Diffusion coefficient of a lattice gas whose particles have two internal states

Each site of an infinite chain is empty (0) or holds one particle, in state X or Y. Strings of adjacent sites change at these rates:
X0 ⇌ 0X: 1 both ways
X ⇌ Y: 1/4 forward, 1/12 back
In equilibrium the sites are independent, and 0, X, Y have probabilities 1/3, 1/6, 1/2. Particles are conserved, so there is no gap: if nothing else is conserved, hydrodynamics predicts that a wave of small wave number k relaxes at the rate Dk². Bound the Green–Kubo coefficient D.

Bounds are rounded outwards (lower ones down, upper ones up). Percentages come from the printed bounds, and the one after “at least” is rounded down.

The density is 2/3, and the particle number's variance per site is χ = 2/9. By the Varadhan–Spohn formula, Dχ is the infimum of ΣPc(d + δG)². The sum is over the forward moves, of probability P, rate c and particle displacement d, and δG is the change in any weighted count G of local patterns. G = 0 gives Dχ ≤ (1/18) = 1/18, so D ≤ 1/4.

Upper bounds. Let N count a pattern, with * for any site. Scaling one count optimally removes b²/A, where b = ΣPc·d·δG and A = ΣPc·δG². For G = N(XY) − N(YX), the flux Pc splits by (d, δG), apart from (0, 0), as (0, −1): 1/108, (0, 1): 1/108, (1, 0): 1/72, (1, 1): 1/36, (1, 2): 1/72. The distinct gains from a pattern of up to 3 sites that contains no 0, alone or less its mirror image:
G | b | A | D ≤
N(XY) | 1/36 | 7/144 | 0.1786
N(XXY) | 1/216 | 59/5184 | 0.2416
N(XYY) | 1/72 | 5/192 | 0.2167
N(XY) − N(YX) | 1/18 | 11/108 | 0.1137
N(XXY) − N(YXX) | 1/108 | 31/1944 | 0.2259
N(XYY) − N(YYX) | 1/36 | 11/216 | 0.1819
Together, N(XY) − N(YX), N(X*Y) − N(Y*X) and N(XYY) − N(YYX) have A = [[22,−6,11], [−6,16,2], [11,2,11]]/216 and b = (1/18, 0, 1/36). The weights −A⁻¹b = (−26/33, −1/3, 10/33) remove b·A⁻¹b, and give D ≤ 0.09091.

Lower bounds. Take other reversible rates a, of either sign, on the same moves, such that forward minus backward rates in a window equal h(window less its last site) − h(window less its first). Then ΣPa·δG = 0 for every G, and Cauchy–Schwarz gives Dχ ≥ (ΣPad)²/Σ(Pa²/c).
With each rule padded to 3 sites (an odd extra site goes on the right), take a = 4 for X00→0X0, 4 for X0X→0XX, 4 for X0Y→0XY, 3 for 0XX→0YX, 3 for 0XY→0YY, −3 for XX0→XY0, −3 for YX0→YY0, and otherwise 0. Then h = 4[X*] − 3[XX] − 3[XY] + [YX] + [YY], where brackets test a pattern. So Dχ ≥ (2/9)²/(32/9), and D ≥ 1/16.
With each rule padded to 4 sites (an odd extra site goes on the right), take a = 56 for 0X00→00X0, 56 for 0X0X→00XX, 56 for 0X0Y→00XY, 77 for XX00→X0X0, 77 for XX0X→X0XX, 77 for XX0Y→X0XY, 49 for YX00→Y0X0, 49 for YX0X→Y0XX, 49 for YX0Y→Y0XY, 21 for 0X0X→0Y0X, 30 for 0XX0→0YX0, 42 for 0XXX→0YXX, 42 for 0XXY→0YXY, 39 for 0XY0→0YY0, 42 for 0XYX→0YYX, 42 for 0XYY→0YYY, −51 for XX00→XY00, −30 for XX0X→XY0X, −51 for XX0Y→XY0Y, −12 for XXX0→XYX0, −3 for XXY0→XYY0, −39 for YX00→YY00, −18 for YX0X→YY0X, −39 for YX0Y→YY0Y, −12 for YXX0→YYX0, −3 for YXY0→YYY0, and otherwise 0. Then h = 56[*X*] − 21[X*X] − 30[XX*] + 9[XXX] − 12[XXY] + 17[XY*] + 18[XYX] − 3[XYY] + 7[Y*X] − 46[YX*] − 3[YXX] + 4[YXY] + 13[YY*] − 6[YYX] + [YYY]. So Dχ ≥ (28/9)²/(1991/3), and D ≥ 0.06562.

Optimizing over all patterns, or all such rates, within a window:
sites | independent choices of a | D ≥ | D ≤ | seconds
2 | 0 | none | 0.1137 | <0.01
3 | 2 | 0.06250 | 0.09081 | 0.01
4 | 5 | 0.06564 | 0.08599 | 0.06
5 | 17 | 0.08053 | 0.08515 | 0.5
6 | 50 | 0.08158 | – | 0.6

So 0.08158 ≤ D ≤ 0.08515, a width of 4.2% of the upper bound. The uncorrelated estimate G = 0 is too high by at least 193%. With the same rates at other densities (a on 5 sites, G on 4):
density | bound from G = 0 | D ≥ | D ≤
2/11 | 0.2500 | 0.1674 | 0.1812
2/5 | 0.2500 | 0.1158 | 0.1273
6/7 | 0.2500 | 0.06423 | 0.06668
18/19 | 0.2500 | 0.05807 | 0.05956